Bound states of a waveguide dead end with one lead

· · A · · · · ·
· B C D · · · ·
· E · F G H I J
K L · · M N O ·
↓ · · · · P · ·

A to P are unit squares. The arrow continues its row or column to infinity. With hard walls, bound the eigenvalues λₙ of −∇² below the continuum.

Bounds are rounded outwards (lower ones down, upper ones up). Gaps and binding energies come from the printed numbers.

The lead is 1 wide, so the continuum's edge is π² = 9.869604. Hersch's method gives each shared border its own number p, and adds p∫ψ² over that border to the energy on one side and −p∫ψ² on the other, which changes nothing in total. Each piece then separates into intervals with these Robin coefficients at their ends (∞ at walls), and λ₁ is at least the lowest piece's level. The table gives each interval's two coefficients and its ground state, with rounded constants and coordinates measured within the piece, and adds up the exact levels, each rounded down.

piece | x ends: ground state | y ends: ground state | level ≥
A | (∞, ∞): sin(πx) | (−2.65, ∞): sinh(2.62(1−y)) | 9.86 − 6.88 = 2.98
B | (∞, −1.79): sinh(1.67x) | (2.61, ∞): sin(2.40(1−y)) | −2.78 + 5.75 = 2.97
C | (1.79, −1.68): sinh(1.68x + 1.7) | (∞, 2.65): sin(2.40y) | −2.81 + 5.78 = 2.97
D | (1.68, ∞): sin(2.22(1−x)) | (−1.57, ∞): sinh(1.38(1−y)) | 4.92 − 1.92 = 3.00
E | (∞, ∞): sin(πx) | (1.6, −2.61): cosh(2.62y + 0.71) | 9.86 − 6.85 = 3.01
F | (∞, −1.54): sinh(1.34x) | (∞, 1.57): sin(2.19y) | −1.81 + 4.80 = 2.99
G | (1.54, −0.45): sin(0.538x + 0.34) | (0.11, ∞): sin(1.64(1−y)) | 0.28 + 2.68 = 2.96
H | (0.45, 0.5): cos(0.937x − 0.45) | (−0.18, ∞): sin(1.45(1−y)) | 0.87 + 2.09 = 2.96
I | (−0.5, 2.65): sin(0.688(1−x) + 0.25) | (0.02, ∞): sin(1.58(1−y)) | 0.47 + 2.50 = 2.97
J | (−2.65, ∞): sinh(2.62(1−x)) | (∞, ∞): sin(πy) | −6.88 + 9.86 = 2.98
K | (∞, −1.79): sinh(1.67x) | (2.63, ∞): sin(2.40(1−y)) | −2.78 + 5.76 = 2.98
L | (1.79, ∞): sin(2.24(1−x)) | (∞, −1.6): sinh(1.43y) | 5.03 − 2.04 = 2.99
M | (∞, −0.74): sin(0.861x) | (∞, −0.11): sin(1.50y) | 0.74 + 2.24 = 2.98
N | (0.74, 0.81): cos(1.17x − 0.56) | (2.65, 0.18): sin(1.27y + 0.45) | 1.36 + 1.60 = 2.96
O | (−0.81, ∞): sin(0.741(1−x)) | (∞, −0.02): sin(1.56y) | 0.54 + 2.42 = 2.96
P | (∞, ∞): sin(πx) | (∞, −2.65): sinh(2.62y) | 9.86 − 6.88 = 2.98

The lead at K, with p = −2.63, has π² − 2.63² ≥ 2.95. So λ₁ ≥ 2.95.

Cutting off a lead 1.5 widths down with a Robin wall of coefficient κ leaves a tail that costs at least its threshold minus κ². So λₙ is at least the smaller of that and the cut region's n-th level, which finite elements bound by Lehmann–Goerisch. The same functions, with tails that decay at the rate κ, give upper bounds. Binding is the edge minus the upper bound.

n | κ | lower | upper | binding/edge | gap/binding
1 | 2.587 | 3.17096 | 3.17098 | 67.9% | 0.00030%
2 | 1.922 | 6.17129 | 6.17139 | 37.5% | 0.0027%
3 | 1.57 | 7.40215 | 7.40253 | 25.0% | 0.015%
4 | 1.19 | 8.45214 | 8.45252 | 14.4% | 0.027%
5 | 1.13 | 8.59079 | 8.59124 | 13.0% | 0.035%
6 | 0.6324 | 9.46903 | 9.46942 | 4.05% | 0.097%

Neumann cuts at the arrows' tails leave level 7 at or above 10.56, so exactly six levels lie below the edge. The maps give the trial probabilities in percent (uncertified), with the sign of ψ, or ± where both signs matter.

n = 1, with under 1% in the lead:
 ·  · <1  ·  ·  ·  ·  ·
 · <1 <1 <1  ·  ·  ·  ·
 · <1  · <1 10 26  9 <1
<1 <1  ·  · 10 34 10  ·
 ·  ·  ·  ·  ·  1  ·  ·

n = 2, with under 1% in the lead:
  ·   ·  <1   ·   ·   ·   ·   ·
  ·  <1  <1  +1   ·   ·   ·   ·
  ·  <1   ·  +4 +25  ±8 −22  −1
 <1  <1   ·   · +16  ±7 −16   ·
  ·   ·   ·   ·   ·  <1   ·   ·

n = 3, with under 1% in the lead:
  ·   ·  +8   ·   ·   ·   ·   ·
  · +14 +48 +18   ·   ·   ·   ·
  ·  +3   ·  +6  ±1  <1  +1  <1
 <1  <1   ·   ·  <1  −1  <1   ·
  ·   ·   ·   ·   ·  <1   ·   ·

n = 4, with 6% in the lead:
  ·   ·  <1   ·   ·   ·   ·   ·
  ·  +4  ±1  −3   ·   ·   ·   ·
  ·  +9   ·  −7  −6  −2  −6  −1
+19 +21   ·   ·  ±1 +11  ±1   ·
  ·   ·   ·   ·   ·  +2   ·   ·

n = 5, with 6% in the lead:
  ·   ·  +1   ·   ·   ·   ·   ·
  ·  +1  +4  <1   ·   ·   ·   ·
  ·  −3   ·  −5  −9  −3  −9  −1
−17 −16   ·   ·  ±2 +18  ±1   ·
  ·   ·   ·   ·   ·  +4   ·   ·

n = 6, with 2% in the lead:
  ·   ·  −1   ·   ·   ·   ·   ·
  · −13  ±5 +17   ·   ·   ·   ·
  ·  −4   · +20  ±4  −9  −2  <1
 +3  +1   ·   ·  ±1 +11  +3   ·
  ·   ·   ·   ·   ·  +4   ·   ·